A conformal image of the disc, of degree 11 and with twofold symmetry

The region is the image of |z| < 1 under f = z + z³/3 + 2z⁵/15 + 2z⁷/21 + 2z⁹/27 + 2z¹¹/33. Bound the lowest eigenvalue λ of the continuum −∇² with a hard wall.

Bounds are rounded outwards (lower ones down, upper ones up). Gaps and percentages come from the printed bounds.

Here f′ = 1 + z² + 2z⁴/3 + 2z⁶/3 + 2z⁸/3 + 2z¹⁰/3. As (1 − z²)f′ = 1 − z⁴/3 − 2z¹²/3 has a positive real part, f is close-to-convex and so one-to-one (Kaplan). Pulled back to the disc, with z = r exp(iθ), the problem is −∇²ψ = λ|f′|²ψ. The area is π(1 + 1/3 + 4/45 + 4/63 + 4/81 + 4/99) ≤ 1.57551π, so with j = 2.4048255…, Faber–Krahn gives λ ≥ j²/1.57551 ≥ 3.670. The trial state 1 − r² gives λ ≤ 1/(1/6 + 1/60 + 2/945 + 1/1134 + 2/4455 + 1/3861) ≤ 5.347. The torsion function solves −∇²w₁ = |f′|² term by term:

source | term of w₁ | ∫source×w₁/π
1 | (1 − r²)/4 | 0.15360
r⁴ | (1 − r⁶)/36 | 0.02750
4r⁸/9 | (1 − r¹⁰)/225 | 0.00508
4r¹²/9 | (1 − r¹⁴)/441 | 0.00279
4r¹⁶/9 | (1 − r¹⁸)/729 | 0.00176
4r²⁰/9 | (1 − r²²)/1089 | 0.00122
2r² × cos 2θ | (r² − r⁴)/6 × cos 2θ | 0.02030
4r⁶/3 × cos 2θ | (r² − r⁸)/45 × cos 2θ | 0.00570
8r¹⁰/9 × cos 2θ | 2(r² − r¹²)/315 × cos 2θ | 0.00211
8r¹⁴/9 × cos 2θ | 2(r² − r¹⁶)/567 × cos 2θ | 0.00134
8r¹⁸/9 × cos 2θ | 2(r² − r²⁰)/891 × cos 2θ | 0.00093
4r⁴/3 × cos 4θ | (r⁴ − r⁶)/15 × cos 4θ | 0.00283
4r⁸/3 × cos 4θ | (r⁴ − r¹⁰)/63 × cos 4θ | 0.00158
8r¹²/9 × cos 4θ | 2(r⁴ − r¹⁴)/405 × cos 4θ | 0.00067
8r¹⁶/9 × cos 4θ | 2(r⁴ − r¹⁸)/693 × cos 4θ | 0.00047
4r⁶/3 × cos 6θ | (r⁶ − r⁸)/21 × cos 6θ | 0.00108
4r¹⁰/3 × cos 6θ | (r⁶ − r¹²)/81 × cos 6θ | 0.00069
8r¹⁴/9 × cos 6θ | 2(r⁶ − r¹⁶)/495 × cos 6θ | 0.00032
4r⁸/3 × cos 8θ | (r⁸ − r¹⁰)/27 × cos 8θ | 0.00046
4r¹²/3 × cos 8θ | (r⁸ − r¹⁴)/99 × cos 8θ | 0.00032
4r¹⁰/3 × cos 10θ | (r¹⁰ − r¹²)/33 × cos 10θ | 1/6534

The last column adds up to m₁ ≤ 0.23091. The disc with the same torsional rigidity πm₁ has a lower level (Kohler-Jobin), so λ ≥ j²/√(8m₁) ≥ 4.2550. Iterate −∇²wₙ₊₁ = |f′|²wₙ exactly, with mₙ = ∫|f′|²wₙ/π and m₀ = area/π. Then wₙ has the energy m₂ₙ₋₁/m₂ₙ, an upper bound, and the variance m₂ₙ₋₂/m₂ₙ − (m₂ₙ₋₁/m₂ₙ)². From below, Payne–Rayner's (∫ψ)² ≥ (4π/λ)∫ψ² gives λ²ⁿ⁺¹ ≥ 4/m₂ₙ, and Temple can use λ₂ ≥ 7.34, twice Faber–Krahn's bound (Krahn–Szegő).

n | m₂ₙ₋₁ | m₂ₙ | variance | Payne–Rayner | Temple | upper | Temple's gap/upper | time so far
1 | 0.23090 | 0.044986 | 8.677 | 4.4633 | 1.201 | 5.133 | 77% | 6 ms
2 | 0.0090792 | 0.0018479 | 0.204 | 4.6459 | 4.829 | 4.914 | 1.7% | 40 ms
3 | 0.00037709 | 7.7025×10⁻⁵ | 0.023 | 4.7166 | 4.8862 | 4.8957 | 0.19% | 0.1 s

The best mixtures of the first two, three and four iterates put λ in [4.849, 4.901], [4.8913, 4.8929] and [4.892775, 4.892781]. Against the last upper bound, Faber–Krahn is 25% too low, and Kohler-Jobin 13%.